Weighted clusters for the spin-1 Heisenberg model in a field on an eight-coordinated tetragonal net, J = (1, 1), h = 6

Spins 1 sit on an infinite eight-coordinated tetragonal net. Its 3D cell has two sites (A1, A2), and A2(1,−1,−1) is A2 shifted by (1,−1,−1) cells. Each cell's eight bonds form two symmetry classes:
class 1, J₁ = 1: A1–A2, A1–A2(1,−1,−1), A1–A2(1,0,2), A1–A2(0,−1,2) (making separate nets)
class 2, J₂ = 1: A1–A1(1,0,0), A1–A1(1,0,−1), A2–A2(0,1,0), A2–A2(0,1,1) (making sheets)
H = Σ J Sᵢ·Sⱼ − h Σ Sᶻᵢ counts each bond once, with h = 6 and ħ = 1. Bound the ground-state energy per site, e.

Bounds are rounded outwards (lower ones down, upper ones up). Gaps and percentages come from the printed numbers.

Let c₁, c₂ be the means of ⟨S·S⟩ over each class and m that of ⟨Sᶻ⟩ over the sites. Then e = 2c₁ + 2c₂ − 6m. Let each bond take the field 0.75 |J| from each end. One bond has S·S = −2, −1, 1 at total spin 0, 1, 2, and its lowest levels there are −2, −1.75, −0.5. Term by term, e ≥ −4 × 2 = −8.0000.

Any state bounds e from above. These repeat a unit along the given cell vectors, perhaps with commuting or disjoint gates on top, so that interval arithmetic can evaluate them on the infinite lattice.
optimized unit | repeated by | e ≤
ten unentangled spins | (1,1,0) (1,0,−3) (1,−1,−1) | −4.7994
ten spins with 40 commuting gates exp(−iθSᶻSᶻ), one a bond, in local axes | (1,1,0) (1,0,−3) (1,−1,−1) | −4.9826
one 10-site cluster | (1,1,0) (1,0,−3) (1,−1,−1) | −4.8599
two 10-site clusters joined by six 3-site and one 2-site gate | (1,0,2) (1,0,−3) (0,2,1) | −4.8923

For Anderson's cluster bound, spread one cell's total couplings, 4 for c₁, 4 for c₂ and −12 for m, over the matching terms in a cluster, to make an operator W. Averaged over its symmetry copies, ⟨W⟩ = 2e in the ground state, so e ≥ λ/2 for its lowest eigenvalue λ. The weights can be tuned, and other terms added with weights that cancel over equivalent places, since neither changes that average. These are five of 30 clusters tried with tuned weights, each the best trade-off of bound and simplicity in its size range, except III, picked as a weaker contrast:
I, A1 with four of its eight neighbours: A1, A1(−1,0,1), A1(1,0,−1), A1(−1,0,0), A2
II, A1 with five of its eight neighbours: A1, A1(−1,0,1), A1(1,0,−1), A1(−1,0,0), A1(1,0,0), A2
III, a square with two of its 24 neighbours: A1, A2, A2(0,−1,0), A1(−1,0,1), A1(−1,0,−2), A2(0,0,3)
IV, A1 with six of its eight neighbours: A1, A1(−1,0,1), A1(1,0,−1), A1(−1,0,0), A1(1,0,0), A2, A2(1,−1,−1)
V, A1 with its eight neighbours: A1, A1(1,0,0), A1(−1,0,0), A1(1,0,−1), A1(−1,0,1), A2, A2(1,−1,−1), A2(1,0,2), A2(0,−1,2)

The table has certified lower bounds on e, with the number of free weights in brackets. The gap is from a row's best bound to the best trial state's energy, relative to that energy's magnitude, 4.9826.
cluster | sites | bonds by class | equal weights | tuned weights | added one- and two-site terms | added three-site terms | gap | seconds
I | 5 | 1+3 | −8.9106 | −6.1674 (6) | −6.1294 (27) | −6.1293 (39) | 23% | 1
II | 6 | 1+4 | −9.2232 | −6.0784 (8) | −6.0493 (50) | −6.0487 (146) | 21% | 40
III | 6 | 4+2 | −7.3838 | −6.1652 (3) | −6.1075 (19) | −6.0963 (51) | 22% | 4
IV | 7 | 2+4 | −9.0341 | −5.7499 (4) | −5.7306 (22) | −5.7306 (54) | 15% | 4
V | 9 | 4+4 | −9.1667 | −5.5536 (2) | −5.5430 (8) | not run | 11% | 13
On V, tuned weights close 86% of the gap from −9.1667 and added one- and two-site terms 0.25%.

Number the sites of V from 1 to 9. Each row's terms share its weight evenly.
for | terms | equal weight | mean in a ground state of that W | tuned weight
c₁ | 1–6, 1–7, 1–8, 1–9 | 4 | −1.125 | 4
c₂ | 1–2, 1–3, 1–4, 1–5 | 4 | −1.125 | 4
m | 1 | −4/3 | −0.875 | −6.24
m | 2, 3, 4, 5 | −16/3 | 0.984 | −2.88
m | 6, 7, 8, 9 | −16/3 | 0.984 | −2.88
Equal weights let m be −0.875 on site 1 but 0.984 on the equivalent site 6. Tuning gives these two terms the weights −6.2 and −0.72, and both means become 0.344 in a mixture of the tuned W's lowest states. For total Sᶻ = 2, 3, 4, 5, 6, W's lowest levels are −11.0449, −11.1069, −11.1080, −11.0258, −10.8199, and no other sector goes below the least of them. With these rounded weights, interval Cholesky factorization proves W ≥ −11.1080, so e ≥ −5.5540. The table's −5.5536 comes from a separate certificate, with the weights tuned to seven decimals.

That optimum still tells apart operators that the lattice makes equivalent. Added terms equalize the set below, the best of up to four tried, using two of the six further free weights.
added terms | mean beforehand | weight
(Sᶻ₁)² | 0.580 | 0.9
(Sᶻ₂)², (Sᶻ₃)², (Sᶻ₄)², (Sᶻ₅)² | 0.535 | −0.5
(Sᶻ₆)², (Sᶻ₇)², (Sᶻ₈)², (Sᶻ₉)² | 0.535 | −0.4
The five earlier weights are now 4, 4, −6.6, −2.7, −2.7. With this rounding, W ≥ −11.0873, so e ≥ −5.5437, a gain of 0.0103. The table's −5.5430 comes from a separate certificate, with all eight free weights tuned to seven decimals.

The best lower bound is the table's entry for V with added one- and two-site terms, whose certificate isn't printed. So −5.5430 ≤ e ≤ −4.9826, which is 0.1832 to 0.7436 below the unentangled state's −4.7994.
uncertified mean | optimum of cluster V | best trial state | difference × coefficient in e
c₁ | −0.8656 | −0.7765 | 0.1782
c₂ | −0.8656 | −0.6014 | 0.5284
m | 0.3468 | 0.3711 | −0.1458
The last column adds up to 0.5608, which differs from cluster V's gap of 0.5604 owing to rounding.

Retuning cluster IV, without added terms, at other values of h gives these bounds, beside its uncertified means:
h | e ≥ | c₁ | c₂ | m
0 | −4.7484 | −1.31 | −1.06 | 0.00
2 | −4.8595 | −1.28 | −1.04 | 0.11
4 | −5.1924 | −1.18 | −0.97 | 0.22
8 | −6.5394 | −0.83 | −0.70 | 0.43
10 | −7.5625 | −0.50 | −0.43 | 0.57
14 | −10.2868 | 0.37 | 0.38 | 0.84
Used as a trial state at another h, the original ground state has energy e + (−m)(h − 6), which can't be below that row's bound. Since e ≤ −4.9826, h = 10 gives m ≤ (−7.5625 + 4.9826)/(−4) ≤ 0.645 and h = 0 gives m ≥ (−4.7484 + 4.9826)/6 ≥ 0.039.